Gap of a valence-bond solid of spins 5/2 and 3

An infinite chain repeats the sites A, B, C, of spins 5/2, 5/2, 3. H = Σhᵢ has P(4) + (1/2)P(5) on AB, P(7/2) + (1/2)P(9/2) + (1/3)P(11/2) on BC and P(7/2) + (1/2)P(9/2) + (1/3)P(11/2) on CA, where P(J) projects two neighbours on total spin J. Bound the bulk gap Δ.

All bounds are rounded outwards (lower ones down, upper ones up). The percentage width comes from the printed bounds, as does the percentage after “at least”, which is rounded down.

The ground state Ω has n = 2, 3, 3 spin-½ singlets on AB, BC, CA, which caps J at 3, 5/2, 5/2, and is unique by the AKLT argument. With x = Sᵢ·Sᵢ₊₁:
AB: J = 0, 1, 2, 3, 4, 5 has x = −35/4, −31/4, −23/4, −11/4, 5/4, 25/4
BC, CA: J = 1/2, 3/2, 5/2, 7/2, 9/2, 11/2 has x = −10, −17/2, −6, −5/2, 2, 15/2, so h = (x + 10)(2x + 17)(x + 6)(612x² − 6184x + 12395)/9979200

Upper bounds. The single mode ΣuᵢSᵢᶻΩ is orthogonal to Ω. Sᵢᶻ raises a bond's total spin J by at most 1, so the bond costs K|uᵢ − uᵢ₊₁|², with K the product of the top J's probability, the mean squared matrix element and the first penalty. Correlations are ⟨SᵢᶻSⱼᶻ⟩ = (Sᵢ+1)(Sⱼ+1)/3 times −n/(n+2) for each bond between.
bond | J: probability | squared element | K | −n/(n+2)
AB | 0: 1/8, 1: 63/200, 2: 7/20, 3: 21/100 | 3 → 4: 20/21 | 1/5 | −1/2
BC | 1/2: 1/3, 3/2: 32/75, 5/2: 6/25 | 5/2 → 7/2: 10/7 | 12/35 | −3/5
CA | 1/2: 1/3, 3/2: 32/75, 5/2: 6/25 | 5/2 → 7/2: 10/7 | 12/35 | −3/5
For uᵢ = (−1)ⁱ a cell has energy 124/35 and squared norm 5512/123, so Δ ≤ 0.0791. Optimizing a plane wave that alters Ω's matrix-product tensors on 1, 2 sites (29, 164 parameters, 0.1 s) gives Δ ≤ 0.0785, 0.0514 at a phase per cell of π. On 1 site, waves with Sᶻ = 0, 1, 2 give 0.0785, 0.0785, 0.220.

On three sites the penalized spins of the two bonds overlap by 6j symbols. The lowest sectors of h₁ + h₂ with several states in which both bonds can be penalized:
sites | total spin | bond spins | overlaps | least nonzero level
ABC | 3 | 4,5 × 7/2,9/2,11/2 | [[4√11/21,19√55/462,√66/154], [2√66/63,5√330/1386,√11/462]] | 0.2091
ABC | 4 | 4,5 × 7/2,9/2,11/2 | [[4/7,25√11/154,√6006/462], [2√26/21,5√286/462,1/√924]] | 0.04480
ABC | 5 | 4,5 × 7/2,9/2,11/2 | [[√26/42,25√154/462,√66/22], [√39/9,5√231/198,1/√99]] | 0.2945
ABC | 6 | 4,5 × 7/2,9/2,11/2 | [[−√14/6,2√55/33,3√22/22], [√42/9,5√165/99,√66/33]] | 891E³ − 2970E² + 2895E − 767 = 0, E = 0.4306
BCA | 2 | 7/2,9/2 × 7/2,9/2 | [[38/63,4√11/63], [4√11/63,5/126]] | (1764E² − 1547E + 297)(1764E² − 3745E + 1431) = 0, E = 0.2839
BCA | 3 | 7/2,9/2,11/2 × 7/2,9/2,11/2 | [[37/63,2√5/9,√6/21], [2√5/9,239/1386,√30/231], [√6/21,√30/231,1/462]] | 0.05123
BCA | 4 | 7/2,9/2,11/2 × 7/2,9/2,11/2 | [[1/21,46√11/231,√6006/231], [46√11/231,191/462,√546/231], [√6006/231,√546/231,1/66]] | (116424E² − 183246E + 50171)(116424E³ − 243642E² + 125351E − 18150) = 0, E = 0.2592
BCA | 5 | 7/2,9/2,11/2 × 7/2,9/2,11/2 | [[−38/63,8√1001/693,√429/33], [8√1001/693,131/198,2√21/33], [√429/33,2√21/33,2/33]] | (24948E² − 39447E + 13792)(24948E² − 52029E + 15352) = 0, E = 0.3558
CAB has the same least levels as ABC.
Over all sectors, listed or not, the nonzero levels are at least 0.0448 on ABC and CAB; 0.0512 on BCA. As H² ≥ Σ(hᵢ + hᵢ₊₁)² − Σhᵢ², and h² is at most its largest weight times h, H² ≥ γH holds with γ, set by AB, equal to 0.0448 + 0.0448 − 1, which is not positive.

Lower bounds. Let εₘ be the least nonzero level of m consecutive terms with open ends. Terms more than 1 apart commute, so their products are ≥ 0, and ‖h‖ ≤ 1. Squaring the block and adding its translates, as Knabe did, then gives Δ ≥ (mεₘ − 1)/(m − 1), which no length below makes positive. More flexibly, a semidefinite program makes Σᵢⱼhᵢhⱼ/(m − |i − j|) − γΣhᵢ/m + Y⊗1 − 1⊗Y ≥ 0 on the block, where Y acts on the excited states of m − 1 terms, within each total spin. Over all translates Y cancels and only distant products are missing, so H² ≥ γH and Δ ≥ γ.
m | largest matrix | εₘ ≥ | its total spin and sites | unknowns in Y | γ | seconds
2 | 6 | 0.0448 | 4, ABC | 8 | fails (≈ −0.69) | 0.07
3 | 28 | 0.0433 | 3/2, ABCA | 195 | fails (≈ −0.091) | 0.3
4 | 141 | 0.0455 | 4, ABCAB | 5154 | 0.0217 | 37

What mattered at m = 4. Each version of that inequality is limited by a worst block state (uncertified), whose products at distance 0, 1, … add up to about the best γ, in units of its energy. With Y = 0 it has 15, 35, 35, 15% of its energy on successive terms, whereas Y forces equal shares, on average over where the block starts.
version | % of its energy in the leading parts of h | products by distance | γ
Y = 0 | BC(7/2): 31, CA(7/2): 31, AB(4): 25, AB(5): 5, the rest: 8 | 0.932, −1.189, 0.091, 0.008 | none
no products beyond distance 1 | AB(4): 23, BC(7/2): 22, CA(7/2): 22, BC(9/2): 12, the rest: 21 | 0.837, −1.097 | none
full | BC(7/2): 25, CA(7/2): 25, AB(4): 24, BC(9/2): 9, the rest: 17 | 0.8678, −1.0039, 0.1492, 0.0085 | 0.0217

So 0.0217 ≤ Δ ≤ 0.0514, a width of 58% of the upper bound. The bound from the best explicit u above is too high by at least 53%.